Stretching zero-point energy of ClBS

Consider the 2 bonds of ClBS, leaving out all other motion: 1 is B–Cl (1.683 Å, a = 1.68 Å⁻¹); 2 is B–S (1.608 Å, a = 1.67 Å⁻¹). With Δrᵢ a bond's extension and aᵢ its Morse parameter, let xᵢ = aᵢΔrᵢ ∈ ℝ, pᵢ = −i∂/∂xᵢ and yᵢ = 1 − exp(−xᵢ). Wilson's kinetic matrix and B3LYP/def2-TZVPP force constants, rounded and without couplings under 0.4%, give symmetric matrices g and f. In cm⁻¹, H = p·gp + y·fy, with

p·gp = 5.68p₁² + 5.74p₂² − 8.6p₁p₂,
y·fy = 41100y₁² + 64000y₂² + 5200y₁y₂.

Bound its lowest eigenvalue E. All claims are about this model, not about experiment.

Bounds, including any figure marked "at least" or "at most", are rounded outwards (lower ones down, upper ones up); within lower bounds, ε and d·η/2 are rounded up, and the bonds' energies down, while the full N is shrunk slightly. The percentages below come from the printed numbers.

Uncoupled, each bond would be a Morse oscillator with energy √(gᵢᵢfᵢᵢ) − gᵢᵢ/4, in all 481.745 + 604.667 = 1086.412. Since |2gᵢⱼpᵢpⱼ| ≤ ε(gᵢᵢpᵢ² + gⱼⱼpⱼ²) for ε = |gᵢⱼ|/√(gᵢᵢgⱼⱼ), and likewise for f, paying for the cross terms leaves the shares (0.246, 0.246) of the gᵢᵢ and (0.949, 0.949) of the fᵢᵢ. So E ≥ 233.1 + 292.49 = 525.59, and with one quantum in bond 1 the next level is at least 989.69.

Completing a square with any vector field F(x) gives p·gp ≥ div F − F·g⁻¹F. Take F = N(y − η) for a matrix N with diagonal d, so that div F = Σdᵢ(1 − yᵢ), and put η = f⁻¹d/2. What remains is a quadratic form, and

E ≥ tr N − d·η/2 whenever f − Nᵀg⁻¹N ⪰ 0.

For N = diag(230.2, 326.5) that matrix has the pivots 19500, 15.9, and E ≥ 556.7 − 0.71. The choice N = √(gf) makes the matrix vanish. Its trace is half the sum of the harmonic frequencies 541.5, 1421.5, which before their rounding is at least 981.47. It has d = (422.52, 558.96) and η = (0.00488, 0.00417), whose unrounded values give d·η/2 ≤ 2.20. A rounded version that passes the test exactly is N = [422.52, −265.34; −164.86, 558.95], which gives 979.27.

From above, take the product of exp(−bᵢ(1 − mᵢ)xᵢ + bᵢyᵢ), with b = (85.06, 105.6) and means ⟨y⟩ = m = (0.00559, 0.00451). Its energy is 541.93 (kinetic) + 541.91 (variances) + 2.72 (m·fm). Ritz's method multiplies it by polynomials in y. Each distance below is to the best opposite bound, 979.503 or 979.518, relative to the anharmonic correction 2.20.

method | bound | distance | time
N diagonal | ≥ 555.99 | 19300% | 20 ms
N full (4 entries) | ≥ 979.27 | 11% | 2 ms
degree 0 (1 function) | ≤ 1086.6 | 4870% | 10 ms
degree 2 (6 functions) | ≤ 993.7 | 645% | 20 ms
degree 4 (15 functions) | ≤ 981.8 | 104% | 20 ms
degree 6 (28 functions) | ≤ 979.93 | 19% | 20 ms
degree 8 (45 functions) | ≤ 979.592 | 4.0% | 20 ms
degree 12 (91 functions) | ≤ 979.520 | 0.77% | 20 ms
degree 16 (153 functions) | ≤ 979.518 | 0.68% | 20 ms

Temple's inequality, with the variance 0.1451 at degree 16 and the next level's bound 989.69, gives E ≥ 979.503. That beats the full N. So 979.503 ≤ E ≤ 979.518 for ClBS, and the uncoupled value is too high by at least 100.

Relative to the diagonal, bonds 1 and 2 are coupled by −0.753 in g and 0.051 in f, and their y's have correlation −0.470 in the Ritz state. Ignoring it costs at most 430 from below (N diagonal) and at most 110 from above (a product).

Gaps and ratios use the printed bounds unless stated. Intermediate decimals and uncertified values are each rounded from full precision. The final lower bound is from Temple's inequality. The rounded N that is printed proves less.